Weighted cluster bounds for the periodic Anderson model on a two-dimensional net with 8-rings and two sites per cell at n = 1

Spin-½ electrons move on an infinite two-dimensional lattice with sites A and B in each cell. Each site i also has a second orbital, labelled i′. Each cell's bonds, with the far end's cell offset in brackets, are of two types:
  α: A–B
  β: A–A(0,1), B–B(1,1)
Each site has three bonds.

  H = −Σ_bonds t T_ij + Σ_sites [U₂ d_i′ − v T_ii′],

with T_ij = Σ_σ (c†_iσ c_jσ + h.c.), n_i = n_i↑ + n_i↓ and d_i = n_i↑ n_i↓. Here t = 1, U₂ = 6 and v = 1.5. There is n = 1 electron per site, and e is the ground-state energy per site. How well do clusters of 2 to 4 sites, and stars, bound e from below?

Bounds are rounded outwards (lower ones down, upper ones up), and levels are rounded down unless marked “about”. Unless stated otherwise, gaps and percentages come from the printed numbers.

Single bonds. Sharing each site's terms equally among its bonds writes H − μ Σ (n_i + n_i′), with μ = −1, as a sum of two-site operators h.
  α, 1 per cell: h = −T_12 − 0.5(T_11′ + T_22′) + 2(d_1′ + d_2′) + (1/3)(n_1 + n_1′ + n_2 + n_2′). With N = 0 to 8 electrons the lowest levels are 0, −1/6 − 0.5√2 ≥ −0.8738, −1.7362, −1.5558, −1.1054, 0.0526, 1.6842, 29/6 − 0.5√2 ≥ 4.1262 and 20/3.
  β, 2 per cell: the same h as α.
A cell has ⟨Σ (n_i + n_i′)⟩ = 2, so e ≥ [−1.7362 + 2 × (−1.7362) − 1 × 2]/2 = −3.6043.

Stars. Give each site its own terms, with μ = −1.2, and half of each of its bonds. Its neighbours then enter through a single orbital 2, with hopping ½√(Σt²).
  Σt² = 3 × 1², so h = −√0.75 T_12 − 1.5 T_11′ + 6 d_1′ + 1.2(n_1 + n_1′), with lowest levels 0, −0.8232, −1.5601, −1.0470, −0.1440, 3.2405 and 10.8 for N = 0 to 6.
So e ≥ [2 × (−1.5601) − 1.2 × 2]/2 = −2.7601.

Upper bounds come from trial states. Uncorrelated sites, filled at random so as to minimize just the on-site terms, have energy −1.5. A Hartree–Fock state with no appreciable local spins and about equal densities on all sites gives e ≤ −2.3880. Separate strips holding 5/6 of the bonds, in matrix-product states of bond dimension 50, give e ≤ −2.2780. A gap is the distance from a lower bound to −2.3880, relative to the energy −1.5 + 2.3880 = 0.8880 gained over the uncorrelated sites.

Anderson's clusters. Averaging a ground state over the lattice's symmetries keeps its energy and gives equivalent terms equal means. All sites are equivalent. So if a cluster operator h has the same total coefficient, for each type of term, as one cell of H − μ Σ (n_i + n_i′), then 2e − 2μ = ⟨h⟩, which is at least the lowest level λ of h over all sectors of particle number and Sᶻ. Each bound has its own best μ, and a cluster's means refer to a mixture of the lowest states of h with the right density. The table gives the lower bound on e when each total is shared equally, and when the shares are optimized. Sites are named by position, so B10 is site B of cell (1,0).
row | sites | shape | bonds | largest sector | equal weights | optimized | gap | seconds
(a) | A00 B00 A01 | path | 1α 1β | 400 | −3.1014 | −3.0070 | 70% | 0.4
(b) | A00 B00 A01 B01 | path | 2α 1β | 4900 | −3.1300 | −2.9898 | 68% | 7
(c) | A00 A01 B01 A02 | star | 1α 2β | 4900 | −2.7434 | −2.6541 | 30% | 8
With equal weights (b) loses to some smaller cluster.

Number the sites as listed, from 1. Row (a) has bonds α 12, β 13. In its certificate, at μ = −1.35, h is the sum over rows of the coefficient times the average of the operators.
operators | equal share | mean at equal shares (uncertified) | optimized coefficient, rounded
T_ii′, total −3:
  T_11′ | 1/3 | 0.65 | −0.82
  T_22′ | 1/3 | 0.92 | −0.6
  T_33′ | 1/3 | 0.69 | −1.58
d_i′, total 12:
  d_1′ | 1/3 | 0.001 | 4.58
  d_2′ | 1/3 | 0.001 | 0.06
  d_3′ | 1/3 | 0.002 | 7.36
n_i, total 2.7:
  n_1 | 1/3 | 0.89 | 1.12
  n_2 | 1/3 | 0.58 | 0.36
  n_3 | 1/3 | 0.81 | 1.22
n_i′, total 2.7:
  n_1′ | 1/3 | 0.12 | −0.14
  n_2′ | 1/3 | 0.42 | 1.04
  n_3′ | 1/3 | 0.18 | 1.8
The terms that leave no choice add −T_12 − 2 T_13.
With 0, 1, 2, … electrons the lowest levels are about 0.00, −1.68, −3.318, −3.323, −3.313, −3.27, −2.03, −0.67, 1.25, 4.20, 8.42, 13.32, 22.80. The proved minimum gives e ≥ [−3.3229 − 1.35 × 2]/2 ≥ −3.0115. A separate certificate, not shown, has less rounded coefficients, and its own minimum over all particle numbers gives −3.0070. Equal weights let ⟨n_1⟩ exceed ⟨n_2⟩ by 0.31, and the optimum brings both to about 0.80.

Reweighting (a) gains 0.0944, or 13% of its gap at equal weights. By the unrounded bounds of separate runs, reweighting only n_i with n_i′ gives 88% of that gain, only T_ii′ gives 21% and only d_i′ gives under 1%. Reweighting all but n_i with n_i′ gives 25%, all but T_ii′ gives 90% and all but d_i′ gives 96%.

The gap 0.6190 of (a) splits among the terms of H by the difference of their uncertified means:
term | coefficient per site | mean in the bound | in the best trial state | part of the gap
T_ii′ | −1.5 | 0.76335 | 0.80765 | −0.066
T_ij on α bonds | −0.5 | 0.86492 | 0.80812 | 0.028
T_ij on β bonds | −1 | 1.44094 | 0.84537 | 0.596
d_i′ | 6 | 0.00191 | 0.01215 | 0.061

Result: −2.6541 ≤ e ≤ −2.3880, a gap of 30%. The lower bound comes from row (c), by a separate certificate that is not shown.